Comparing ten minima of two electrons on three charges 2/3

Two electrons move in the continuum around fixed charges 2/3, 2/3 and 2/3. In atomic units Ĥ has their kinetic energy and all Coulomb energies, including C/R among the centres. E(R) is the lowest level of the symmetry named:
(a) X(1), X(2) and X(3) lie on a line in that order, with spacing R: ¹Σg⁺ (totally symmetric) of D∞h
(b) X(1), X(2) and X(3) lie on a line in that order, with spacings R and 5R/4: ¹Σ⁺ (totally symmetric) of C∞v
(c) X(1), X(2) and X(3) lie on a line in that order, with spacings R and 3R/2: ¹Σ⁺ (totally symmetric) of C∞v
(d) X(1), X(2) and X(3) lie on a line in that order, with spacings R and 2R: ¹Σ⁺ (totally symmetric) of C∞v
(e) X(1) and X(3) are each a distance R from X(2), at an angle of 30°: ¹A₁ of C2v
(f) X(1) and X(3) are each a distance R from X(2), at an angle of 45°: ¹A₁ of C2v
(g) X(1) and X(3) are each a distance R from X(2), at an angle of 75°: ¹A₁ of C2v
(h) X(1) and X(3) are each a distance R from X(2), at an angle of 90°: ¹A₁ of C2v
(i) X(1) and X(3) are each a distance R from X(2), at an angle of 120°: ¹A₁ of C2v
(j) X(1) and X(3) are each a distance R from X(2), at an angle of 150°: ¹A₁ of C2v
How do their minima over R compare?

Bounds are rounded outwards (lower ones down, upper ones up). Differences between minima and their percentages come from the printed bounds.

At sizes chosen from an uncertified scan of each curve, correlated Gaussians give upper bounds. Lower bounds come from Bazley's projection of the repulsion, or from Temple's inequality weighted by the inverse kinetic energy, with Bazley's bound on the next level of the same symmetry. Near each minimum:

curve | C | enclosures of E at sizes R
(a) | 2·(4/9)/1 + (4/9)/2 ≈ 1.111 | [−0.727500269, −0.727499442] at 1.538, [−0.727502116, −0.727501206] at 1.54, [−0.727500664, −0.727499887] at 1.547
(b) | (4/9)/1 + (4/9)/1.25 + (4/9)/2.25 ≈ 0.998 | [−0.72258951, −0.72258256] at 1.383, [−0.7226092, −0.7225954] at 1.387, [−0.72261301, −0.72260652] at 1.4, [−0.72259833, −0.72259251] at 1.407
(c) | (4/9)/1 + (4/9)/1.5 + (4/9)/2.5 ≈ 0.919 | [−0.71166670, −0.71165969] at 1.302, [−0.71167901, −0.71167235] at 1.31, [−0.71166766, −0.71166028] at 1.32
(d) | (4/9)/1 + (4/9)/2 + (4/9)/3 ≈ 0.815 | [−0.68390996, −0.68390118] at 1.222, [−0.68392855, −0.68391871] at 1.23, [−0.68390845, −0.68389845] at 1.245
(e) | (4/9)/0.518 + 2·(4/9)/1 ≈ 1.747 | [−0.72418312, −0.72417997] at 2.39, [−0.72418772, −0.72418484] at 2.4, [−0.72418289, −0.72417972] at 2.41
(f) | (4/9)/0.765 + 2·(4/9)/1 ≈ 1.470 | [−0.76347859, −0.76347607] at 1.895, [−0.76348331, −0.76348084] at 1.9, [−0.76347945, −0.76347653] at 1.91
(g) | 2·(4/9)/1 + (4/9)/1.218 ≈ 1.254 | [−0.76737379, −0.76737105] at 1.608, [−0.76737885, −0.76737637] at 1.62, [−0.76737402, −0.76737192] at 1.623
(h) | 2·(4/9)/1 + (4/9)/1.414 ≈ 1.203 | [−0.75903011, −0.75902775] at 1.564, [−0.75903463, −0.75903233] at 1.57, [−0.75903042, −0.75902812] at 1.5755
(i) | 2·(4/9)/1 + (4/9)/1.732 ≈ 1.145 | [−0.74210374, −0.74210193] at 1.535, [−0.74210753, −0.74210534] at 1.54, [−0.74210293, −0.74210100] at 1.546
(j) | 2·(4/9)/1 + (4/9)/1.932 ≈ 1.119 | [−0.73114110, −0.73113968] at 1.5355, [−0.73114391, −0.73114235] at 1.54, [−0.73114119, −0.73113954] at 1.545

Scaling lengths by R turns R²Ĥ into a kinetic energy plus R times a fixed potential, so R²E is concave and lies above its chords. The chords through those sizes bound the minimum, and chords through further ones, which are not listed, show that E is higher in the rest of the range given. Where that range is open at one end or both, bounds without the electrons' repulsion cover what remains.

curve | sizes solved | range | R at the minimum | minimum | above (g)
(a) | 15 | all R | 1.538 to 1.547 | [−0.72750517, −0.727501206] | [0.03987120, 0.039885894] (±0.018%)
(b) | 14 | all R | 1.383 to 1.407 | [−0.7226269, −0.72260652] | [0.04474947, 0.04478058] (±0.035%)
(c) | 13 | all R | 1.302 to 1.32 | [−0.7116844, −0.71167235] | [0.05569197, 0.05571475] (±0.020%)
(d) | 13 | all R | 1.222 to 1.245 | [−0.6839446, −0.68391871] | [0.08343177, 0.08346839] (±0.022%)
(e) | 14 | all R | 2.39 to 2.41 | [−0.7241890, −0.72418484] | [0.04318737, 0.04320226] (±0.017%)
(f) | 13 | all R | 1.895 to 1.91 | [−0.7634869, −0.76348084] | [0.00388947, 0.00390626] (±0.22%)
(g) | 13 | all R | 1.608 to 1.623 | [−0.7673871, −0.76737637] | —
(h) | 13 | all R | 1.564 to 1.5755 | [−0.7590357, −0.75903233] | [0.00834067, 0.00835477] (±0.084%)
(i) | 13 | all R | 1.535 to 1.546 | [−0.7421086, −0.74210534] | [0.02526777, 0.02528176] (±0.028%)
(j) | 14 | all R | 1.5355 to 1.545 | [−0.7311448, −0.73114235] | [0.03623157, 0.03624475] (±0.018%)

The minima are ordered (g) < (f) < (h) < (i) < (j) < (a) < (e) < (b) < (c) < (d). At R = 1.62, (g) is at least 0.00388947 below each of the others anywhere in its range. Nothing is proved about other shapes.